Delsarte–Yudin and Cohn–Woo three-point bounds for 15 axes on ℝP⁶ with the Gaussian core exp(−2r²)

N = 15 undirected axes in ℝ⁷ act as classical particles. Two at an angle θ have the distance r = sin θ. The energy E sums exp(−2r²) over all 105 pairs, and E₀ is its minimum.

Bounds are rounded outwards (lower ones down, upper ones up). The percentages that pairs and triples leave or close come from the printed bounds.

With t = cos²θ, a pair has f(t) = exp(2t − 2). The zonal polynomials of ℝP⁶ are P₁ = (7t − 1)/6, P₂ = (33t² − 18t + 1)/16, P₃ = (143t³ − 143t² + 33t − 1)/32, P₄ = (4199t⁴ − 6188t³ + 2730t² − 364t + 7)/384, … By the addition theorem, each structure factor S_k = 1 + (2/15) Σ_pairs P_k(t) is a sum of squares. For h = Σ c_k P_k,
E = 112.5 c₀ − 7.5 h(1) + Σ_pairs (f − h) + 7.5 Σ_(k≥1) c_k S_k,
so E₀ ≥ 112.5 c₀ − 7.5 h(1) if h ≤ f and c₁, c₂, … ≥ 0.

Where should h touch f? The uniform moments are ⟨t^j⟩ = 1/7, 1/21, … If S₁ to S_m vanished, a particle's 14 partners would have Σ t^j = 15⟨t^j⟩ − 1 = 8/7, −2/7, … up to j = m. Rule m, the Gauss or Radau quadrature for these sums, puts w partners at each root t of a polynomial. As f's derivatives are nonnegative, its Hermite interpolant there is an h ≤ f. Each has c_k ≥ 0, and proves E₀ ≥ 7.5 Σ w f. The last column is the rule's own 1 + Σ w P_(m+1)(t), which no real configuration can make negative. All entries are calculated from the unrounded t and w.
m | polynomial | t (w) | f(t) | lower bound | S_(m+1)
1 | 49t − 4 | 0.082 (14) | 0.1593 | 16.7303 | 0.78
At m = 2, the rule has a root outside (0, 1). Rule 1 has S₃ = 1.4, S₄ = 0.72, S₅ = 1.2, S₆ = 0.93, S₇ = 1.0, and nothing negative up to k = 12, so by duality those degrees add nothing.

The tangent at t = 0.08 is, to 6 decimals,
h = 0.158817 + 0.317635(t − 0.08)
= 0.133407 + 0.317635t
= 0.178783 + 0.272258 P₁.
Here f − h = (t − 0.08)² f⁽²⁾(ξ)/2 ≥ 0, h(1) = 0.451041 and E₀ ≥ 16.730.

Rule 1 needs equiangular axes with Σ_z (x·z)(z·y) = (15/7) x·y. Among the 13 triangles on a pair, positive minus negative products of cosines would number (1/7)/√t = 0.5, so 6.75 would be positive, which isn't an integer. About one particle, each of its partners would see others at azimuthal cosines 0.222 (×6.75), −0.4 (×6.25), so (from the unrounded values) their structure factors on S⁵ would start 0, 0, 1.08, 0.69, 1.3, 1.42.

For three distinct particles x, y, z let u = x·y, v = x·z, p = y·z − uv and q = (1 − u²)(1 − v²). The zonal polynomials of the azimuths about x become Q₀ = 1, Q₁ = p, Q₂ = (6p² − q)/5, Q₃ = (8p³ − 3pq)/5, Q₄ = (80p⁴ − 48p²q + 3q²)/35, Q₅ = (24p⁵ − 20p³q + 3pq²)/7, … Averaged over triples, for i, j of the parity of k, M_k[i, j] = 13⟨u^i v^j Q_k⟩ + ⟨u^(i+j) (1 − u²)^k⟩ is positive semidefinite, by the same addition theorem, and the Gram determinant requires q ≥ p². A semidefinite program adds this up to total degree D, and interval arithmetic verifies its bound (D = 20 lost precision and is left out).
D | moments | nearest shells t (w) with w > 0.06, uncertified | lower bound | seconds
8 | 14 | 0.08 (14) | no gain | 0.3
12 | 33 | 0.08 (14) | no gain | 0.5
16 | 63 | 0.08 (14) | no gain | 1.6

The best of 1000 numerical descents has, numerically, 8 kinds of site, with t from 0.016 to 0.147. Its verified energy gives 16.7303 ≤ E₀ ≤ 16.7738. Random positions average 20.178, so the correlation energy (the amount that the upper bound saves) is 3.404. Pairs alone leave 1.3% of the correlation energy. Triples close 0% of that at D = 8, 0% at D = 12 and 0% at D = 16, leaving 1.3%.